Stability against breakup of a biexciton with hole mass 1.5 and electron masses 5 and 1

Four point charges move in continuous three-dimensional space, with H = Σ pᵢ²/2mᵢ + Σᵢ<ⱼ qᵢqⱼ/rᵢⱼ and ħ = 1. Particles 1 to 4 have charges −1, +1, +1, −1 and masses 5, 1.5, 1.5, 1. E is the bottom of the spectrum, at zero total momentum, with identical particles symmetric in space. Labels such as 12 name groups of particles. Is there a bound state, and by how much?

All bounds are rounded outwards (lower ones down, upper ones up), with T and the required −V rounded up. Percentages come from the printed numbers and, except the first trial function's, are rounded down.

By the HVZ theorem the continuum starts at the lowest breakup into two fragments. A trial energy proves binding only against lower bounds on those. A fragment with no attraction counts as 0, and a pair with attraction −g/r and ν = 1/mᵢ + 1/mⱼ has −g²/(2ν). Triples are bounded below by a verified local energy (Barta) or by their pairs. Upper bounds come from Gaussians or from their own breakups. Rounded outwards:
12, 13: g = 1, ν = 13/15, energy [−0.57693, −0.57692]
24, 34: g = 1, ν = 5/3, energy −0.3
123: [−0.60697, −0.60347], at least 4.6% below its pair 12
124, 134: [−0.57775, −0.57692], not shown to be below its pair 12
234: [−0.31745, −0.31588], at least 5.2% below its pair 24

The breakups, up to symmetry, are:
fragments | their charges | energy
12 + 34 | 0, 0 | [−0.87693, −0.87692]
123 + 4 | +1, −1 | [−0.60697, −0.60347]
124 + 3 | −1, +1 | [−0.57775, −0.57692]
234 + 1 | +1, −1 | [−0.31745, −0.31588]
14 + 23 | −2, +2 | 0
The lowest is 12 + 34.

A first trial function is exp(−Σ aᵢⱼrᵢⱼ²), with a₁₂ = a₁₃ = 0.17, a₂₄ = a₃₄ = 0.042 and the rest zero. Its kinetic energy is (3/2)Σaν ≈ (3/2)(2 × 0.17 × 13/15 + 2 × 0.042 × 5/3) ≈ 0.652. Each ⟨1/r⟩ is √(8/(πΩ)), where Ω is the pair's resistance in a network of conductances aᵢⱼ: Ω₁₂ = Ω₁₃ = 5.300, Ω₁₄ = 14.85, Ω₂₃ = 9.434, Ω₂₄ = Ω₃₄ = 14.26. The potential energy is −2 × 0.6932 + 0.4141 + 0.5195 − 2 × 0.4226 ≈ −1.298. The total, about −0.646, is 26% short of −0.87693.

Sums of such Gaussians, symmetrized and with every aᵢⱼ locally optimized as a random search adds terms, under a growing cap on their widths, give in ball arithmetic the upper bounds U. Margins are relative, and rounded down.
Gaussians | U | margin below −0.87693 | seconds
1 | −0.751 | −14.4% | 0.02
3 | −0.857 | −2.28% | 0.08
8 | −0.892 | 1.71% | 0.3
20 | −0.90597 | 3.31% | 0.9
60 | −0.90876 | 3.62% | 2.8
200 | −0.90900 | 3.65% | 13

U first passes −0.87693 with eight Gaussians. The system is bound, by at least 0.0320. A separate splitting of H into triples gives E ≥ −1.0266, so the binding energy is at most 0.150.

In the last trial state (⟨1/r⟩ is rounded so as to raise the energy, and ⟨r⟩ is uncertified):
pairs | qᵢqⱼ | ⟨1/r⟩ | ⟨r⟩ | ⟨r⟩ of the pair alone
12, 13 | −1 | 0.81421 | 2.17 | 1.30
14 | +1 | 0.37384 | 3.52 | –
23 | +1 | 0.40621 | 3.30 | –
24, 34 | −1 | 0.48481 | 3.09 | 2.50
Its potential energy is thus V ≤ −1.8179, and its kinetic energy is found to be T ≤ 0.71807/m₁ + 0.43450/m₂ + 0.43450/m₃ + 0.18607/m₄. For other masses the same state, best dilated, gives E ≤ −V²/(4T). That proves binding if it's below each breakup whose fragments don't have opposite charges, since a 1/r tail binds any that do. For example:
change | T | E ≤ | those breakups ≥ | verdict
m₁ × 0.8 | 0.94493 | −0.8743 | −0.8455 (12 + 34) | bound
m₁ × 1.25 | 0.88030 | −0.9385 | −0.9049 (12 + 34) | bound
m₂ × 0.8 | 0.98144 | −0.8418 | −0.8497 (13 + 24) | undecided
m₂ × 1.25 | 0.85109 | −0.9707 | −0.9819 (12 + 34) | undecided
m₄ × 0.8 | 0.95554 | −0.8646 | −0.8378 (12 + 34) | bound
m₄ × 1.25 | 0.87181 | −0.9476 | −0.9179 (12 + 34) | bound
m₂ and m₃ × 0.8 | 1.0539 | −0.7839 | −0.7566 (12 + 34) | bound
m₂ and m₃ × 1.25 | 0.79316 | −1.0416 | −1.0080 (12 + 34) | bound
At the original masses it's enough that −V ≥ 1.7857 > √(4 × 0.90902 × 0.87693). The repulsions add up to at most 0.7801 and can only raise thresholds, so they could all be 4.1% stronger.

Suppose that only one level of the trial state's symmetry lay below ρ = −0.87693, which isn't proved. With the state's variance of 0.0164 and ρ − U ≥ 0.0320, Temple's inequality would give E ≥ −0.9090051 − 0.0164/0.0320 ≥ −1.422, no better than −1.0266. A further calculation, which weights the residual by the inverse kinetic energy (Lehmann and Goerisch), would give −0.909575. Without the hypothesis, this shows only that some level lies between that value and ρ.